From DQG towards DQG+T1+T2, one inequality at a time: silicon tetrafluoride (SiF₄) with Si–F at 2.3 Å, (8e, 8o)

The model geometry is Td, with these bond lengths in Å: each Si–F 1.57. From there Si–F1, Si–F2, Si–F3 and Si–F4 are set to 2.3 Å, the pieces moving rigidly. H is the Coulomb Hamiltonian of 8 electrons in the 8 natural orbitals of a ¹A₁ CASSCF/6-31G solution, with 21 inner orbitals (9 a₁, 2 a₂, 5 b₁, 5 b₂) kept full. This finite model is defined by its integrals in double precision, and its lower bounds say nothing about the continuum.

Orbitals (C2v labels; main atomic weights):
1 (a₁): σ(Si–F); Si 3s 70%, F 2p 30%
2 (a₁): σ(Si–F); F 2p 80%, Si 3p 20%
3 (b₁): σ(Si–F1, Si–F2); F1/F2 2p 80%, Si 3p 20%
4 (b₂): σ(Si–F3, Si–F4); F3/F4 2p 80%, Si 3p 20%
5 (a₁): σ*(Si–F); F 2p 69%, Si 3s 29%
6 (a₁): σ*(Si–F); Si 3p 72%, F 2p 21%
7 (b₁): σ*(Si–F1, Si–F2); Si 3p 72%, F1/F2 2p 20%
8 (b₂): σ*(Si–F3, Si–F4); Si 3p 72%, F3/F4 2p 20%

The determinant Φ with occupations |22220000⟩ lies at −686.2125 hartree. E is H's lowest singlet eigenvalue, in millihartree (mEh) from there, and −E will be called the correlation energy. Starting from the DQG lower bound, how much does each short violated inequality of type T1 or T2 buy?

Energy bounds are rounded outwards (lower ones down, upper ones up). The gaps and percentages that follow come from the printed numbers.

⟨H⟩ is linear in the one- and two-electron density matrices (the moments), so its minimum under conditions that every state obeys is a lower bound, here certified in interval arithmetic. The minimizing moments are called the optimum. With annihilators a, occupations n = a†a and their total N, ⟨B†B⟩ ≥ 0 for any linear combination B of monomials aa (D), a†a† (Q) or a†a (G). For aaa (T1) or a†aa (T2), the three-electron terms cancel in ⟨B†B + BB†⟩ ≥ 0. The moments are spin-invariant, and obey the sum rules ⟨X(N − 8)⟩ = ⟨XS_z⟩ = 0 for X = 1 or a†a.

Full CI (492 ¹A₁ functions) gives a state Ψ with the leading weights |22220000⟩ 0.685, |21121010⟩ 0.034, |21211001⟩ 0.034, |22022000⟩ 0.030, |20222000⟩ 0.030, |22202000⟩ 0.030 and occupations 1.936, 1.790, 1.790, 1.790, 0.370, 0.108, 0.108, 0.108. Ψ proves E ≤ −258.443 and is numerically exact, so a lower bound's gap to that is its own slack. DQG gives E ≥ −288.9, a gap of 12% of the correlation energy, and DQG+T1+T2 gives E ≥ −259.583 (0.44%, in 2.0 s). Each step below finds a few monomials that expose a violation in the last optimum, imposes the condition on all their combinations (a small block of its matrix), and minimizes again. Progress is given as a share of the way from DQG to DQG+T1+T2. Moments are uncertified, and those of the DQG optimum include the occupations 1.889, 1.780, 1.780, 1.780, 0.397, 0.124, 0.124, 0.124.

Step 1. The optimum violates T2 on orbitals 1 [σ(Si–F)] and 5 [σ*(Si–F)]. For B = a†₁↓a₅↑a₁↑ (braces are anticommutators), {B†, B} = n₁↑(1−n₁↓)n₅↑ + (1−n₁↑)n₁↓(1−n₅↑) = n₁↓ − n₁↑n₁↓ + n₁↑n₅↑ − n₁↓n₅↑ has the mean 0.015 in Ψ, but −0.012 in that optimum. Then E ≥ −288.4, up by 0.5, and 1.7% of the way.

Step 2. The optimum violates T2 on orbitals 5, 6 [σ*(Si–F)] and 8 [σ*(Si–F3, Si–F4)]. Take B₁ = a†₆↓a₈↑a₅↑ and B₂ = a†₈↓a₆↑a₅↑.
rounded mean of | Ψ | after step 1
{B₁†, B₁} = n₅↑(1−n₆↓)n₈↑ + (1−n₅↑)n₆↓(1−n₈↑) = n₆↓ − n₅↑n₆↓ + n₅↑n₈↑ − n₆↓n₈↑ | 0.019 | 0.006
{B₂†, B₂} = n₅↑n₆↑(1−n₈↓) + (1−n₅↑)(1−n₆↑)n₈↓ | 0.019 | 0.006
{B₁†, B₂} = −[n₅↑ + (1−n₅↑)]a†₈↑a†₈↓a₆↓a₆↑ = −a†₈↑a†₈↓a₆↓a₆↑ | −0.009 | −0.021
In the last column the cross term's size exceeds the Cauchy–Schwarz limit √(0.006×0.006) = 0.006. For B = B₁ + B₂, ⟨B†B + BB†⟩ = 0.006 + 0.006 − 2×0.021 = −0.030, against 0.020 in Ψ. Then E ≥ −288.2, up by 0.2, and 2.4% of the way.

Step 3. The optimum violates T2 on orbitals 5, 6 [σ*(Si–F)] and 7 [σ*(Si–F1, Si–F2)]. Take B₁ = a†₇↓a₆↑a₅↑ and B₂ = a†₆↓a₇↑a₅↑.
rounded mean of | Ψ | after step 2
{B₁†, B₁} = n₅↑n₆↑(1−n₇↓) + (1−n₅↑)(1−n₆↑)n₇↓ = n₇↓ + n₅↑n₆↑ − n₅↑n₇↓ − n₆↑n₇↓ | 0.019 | 0.014
{B₂†, B₂} = n₅↑(1−n₆↓)n₇↑ + (1−n₅↑)n₆↓(1−n₇↑) | 0.019 | 0.006
{B₁†, B₂} = −[n₅↑ + (1−n₅↑)]a†₆↑a†₆↓a₇↓a₇↑ = −a†₆↑a†₆↓a₇↓a₇↑ | −0.009 | −0.020
In the last column the cross term's size exceeds the Cauchy–Schwarz limit √(0.014×0.006) = 0.009. For B = B₁ + B₂, ⟨B†B + BB†⟩ = 0.014 + 0.006 − 2×0.020 = −0.020, against 0.020 in Ψ. Then E ≥ −288.0, up by 0.2, and 3.1% of the way.

Step 4. The optimum violates T2 on orbitals 5 [σ*(Si–F)], 7 [σ*(Si–F1, Si–F2)] and 8 [σ*(Si–F3, Si–F4)]. Take B₁ = a†₈↓a₈↑a₅↑ and B₂ = a†₇↓a₇↑a₅↑.
rounded mean of | Ψ | after step 3
{B₁†, B₁} = n₅↑n₈↑(1−n₈↓) + (1−n₅↑)(1−n₈↑)n₈↓ = n₈↓ + n₅↑n₈↑ − n₅↑n₈↓ − n₈↑n₈↓ | 0.010 | −0.002
{B₂†, B₂} = n₅↑n₇↑(1−n₇↓) + (1−n₅↑)(1−n₇↑)n₇↓ | 0.010 | −0.002
{B₁†, B₂} = [n₅↑ + (1−n₅↑)]a†₇↓a†₈↑a₈↓a₇↑ = a†₇↓a†₈↑a₈↓a₇↑ | 0.000 | 0.010
The last column's −0.002 for B₁ is already impossible, and the cross term makes it worse. For B = B₁ − B₂, ⟨B†B + BB†⟩ = −0.002 − 0.002 − 2×0.010 = −0.024, against 0.020 in Ψ. Then E ≥ −287.8, up by 0.2, and 3.8% of the way.

Step 5. The optimum violates T2 on orbitals 1, 2 [σ(Si–F)] and 5, 6 [σ*(Si–F)]. Take B₁ = a†₂↓a₆↑a₁↑ and B₂ = a†₁↓a₅↑a₁↑.
rounded mean of | Ψ | after step 4
{B₁†, B₁} = n₁↑(1−n₂↓)n₆↑ + (1−n₁↑)n₂↓(1−n₆↑) = n₂↓ − n₁↑n₂↓ + n₁↑n₆↑ − n₂↓n₆↑ | 0.030 | 0.027
{B₂†, B₂} = n₁↑(1−n₁↓)n₅↑ + (1−n₁↑)n₁↓(1−n₅↑) | 0.015 | 0.000
{B₁†, B₂} = −[n₁↑ + (1−n₁↑)]a†₁↓a†₆↑a₅↑a₂↓ = −a†₁↓a†₆↑a₅↑a₂↓ | 0.007 | 0.012
In the last column B₂ has a mean square of about zero, which by Cauchy–Schwarz leaves no room for such a cross term. For B = B₁ − 2B₂, ⟨B†B + BB†⟩ = 0.027 + 4×0.000 − 4×0.012 = −0.021, against 0.062 in Ψ. Then E ≥ −287.6, up by 0.2, and 4.4% of the way.

Step 6. The optimum violates T2 on orbitals 1 [σ(Si–F)], 3 [σ(Si–F1, Si–F2)] and 4 [σ(Si–F3, Si–F4)]. For B = a†₁↓a₄↑a₃↑, {B†, B} = (1−n₁↓)n₃↑n₄↑ + n₁↓(1−n₃↑)(1−n₄↑) = n₁↓ − n₁↓n₃↑ − n₁↓n₄↑ + n₃↑n₄↑ has the mean 0.021 in Ψ, but −0.007 in that optimum. Then E ≥ −287.6, with no visible gain.

Step 7. The optimum violates T2 on orbitals 5, 6 [σ*(Si–F)], 7 [σ*(Si–F1, Si–F2)] and 8 [σ*(Si–F3, Si–F4)]. Take B₁ = a†₅↓a₆↑a₅↑, B₂ = a†₈↓a₈↑a₅↑ and B₃ = a†₇↓a₇↑a₅↑.
rounded mean of | Ψ | after step 6
{B₁†, B₁} = n₅↑(1−n₅↓)n₆↑ + (1−n₅↑)n₅↓(1−n₆↑) = n₅↓ − n₅↑n₅↓ + n₅↑n₆↑ − n₅↓n₆↑ | 0.053 | 0.041
{B₂†, B₂} = n₅↑n₈↑(1−n₈↓) + (1−n₅↑)(1−n₈↑)n₈↓ | 0.010 | 0.003
{B₃†, B₃} = n₅↑n₇↑(1−n₇↓) + (1−n₅↑)(1−n₇↑)n₇↓ | 0.010 | 0.003
{B₁†, B₂} = [n₅↑ + (1−n₅↑)]a†₆↑a†₈↓a₈↑a₅↓ = a†₆↑a†₈↓a₈↑a₅↓ | 0.013 | 0.013
{B₁†, B₃} = [n₅↑ + (1−n₅↑)]a†₆↑a†₇↓a₇↑a₅↓ = a†₆↑a†₇↓a₇↑a₅↓ | −0.013 | −0.013
{B₂†, B₃} = [n₅↑ + (1−n₅↑)]a†₇↓a†₈↑a₈↓a₇↑ = a†₇↓a†₈↑a₈↓a₇↑ | 0.000 | 0.003
For B = B₁ − 2B₂ + 2B₃, the last column gives ⟨B†B + BB†⟩ = 0.041 + 4×0.003 + 4×0.003 − 4×0.013 − 4×0.013 − 8×0.003 = −0.063, against 0.029 in Ψ. Then E ≥ −287.2, up by 0.4, and 5.8% of the way.

Step 8. The optimum violates T1 on orbitals 1, 2 [σ(Si–F)], 3 [σ(Si–F1, Si–F2)], 5, 6 [σ*(Si–F)] and 7 [σ*(Si–F1, Si–F2)]. Take B₁ = a₅↓a₃↑a₁↑, B₂ = a₇↓a₂↑a₁↑ and B₃ = a₆↓a₃↑a₁↑.
rounded mean of | Ψ | after step 7
{B₁†, B₁} = n₁↑n₃↑n₅↓ + (1−n₁↑)(1−n₃↑)(1−n₅↓) = 1 − n₁↑ − n₃↑ − n₅↓ + n₁↑n₃↑ + n₁↑n₅↓ + n₃↑n₅↓ | 0.113 | 0.123
{B₂†, B₂} = n₁↑n₂↑n₇↓ + (1−n₁↑)(1−n₂↑)(1−n₇↓) | 0.027 | 0.031
{B₃†, B₃} = n₁↑n₃↑n₆↓ + (1−n₁↑)(1−n₃↑)(1−n₆↓) | 0.027 | 0.028
{B₁†, B₂} = [n₁↑ + (1−n₁↑)]a†₃↑a†₅↓a₇↓a₂↑ = a†₃↑a†₅↓a₇↓a₂↑ | 0.028 | 0.025
{B₁†, B₃} = [n₁↑n₃↑ − (1−n₁↑)(1−n₃↑)]a†₅↓a₆↓ = −(1 − n₁↑ − n₃↑)a†₅↓a₆↓ | −0.028 | −0.026
{B₂†, B₃} = [n₁↑ + (1−n₁↑)]a†₂↑a†₇↓a₆↓a₃↑ = a†₂↑a†₇↓a₆↓a₃↑ | 0.010 | 0.028
For B = B₁ − 2B₂ + 2B₃, the last column gives ⟨B†B + BB†⟩ = 0.123 + 4×0.031 + 4×0.028 − 4×0.025 − 4×0.026 − 8×0.028 = −0.069, against 0.025 in Ψ. Then E ≥ −286.9, up by 0.3, and 6.8% of the way.

Some later steps, taken in the same way:
step | type | the block's lowest eigenvalue | E ≥ | of the way | gap over −E
10 | T1 | −0.0053 | −286.9 | 6.8% | 11%
15 | T2 | −0.0087 | −286.1 | 9.6% | 11%
20 | T2 | −0.0061 | −285.4 | 12% | 10%
30 | T1 | −0.0057 | −284.6 | 15% | 10%
40 | T1 | −0.0035 | −283.6 | 18% | 9.7%

At step 10, withdrawing the block of step 1, 2, 3, 4, 5, 6, 7 or 8 would cost under 0.1, 0.1, under 0.1, under 0.1, 0.2, under 0.1, 0.4 or 0.3 mEh. After step 40, the whole matrices still have an eigenvalue of −0.025 in T1 and −0.035 in T2.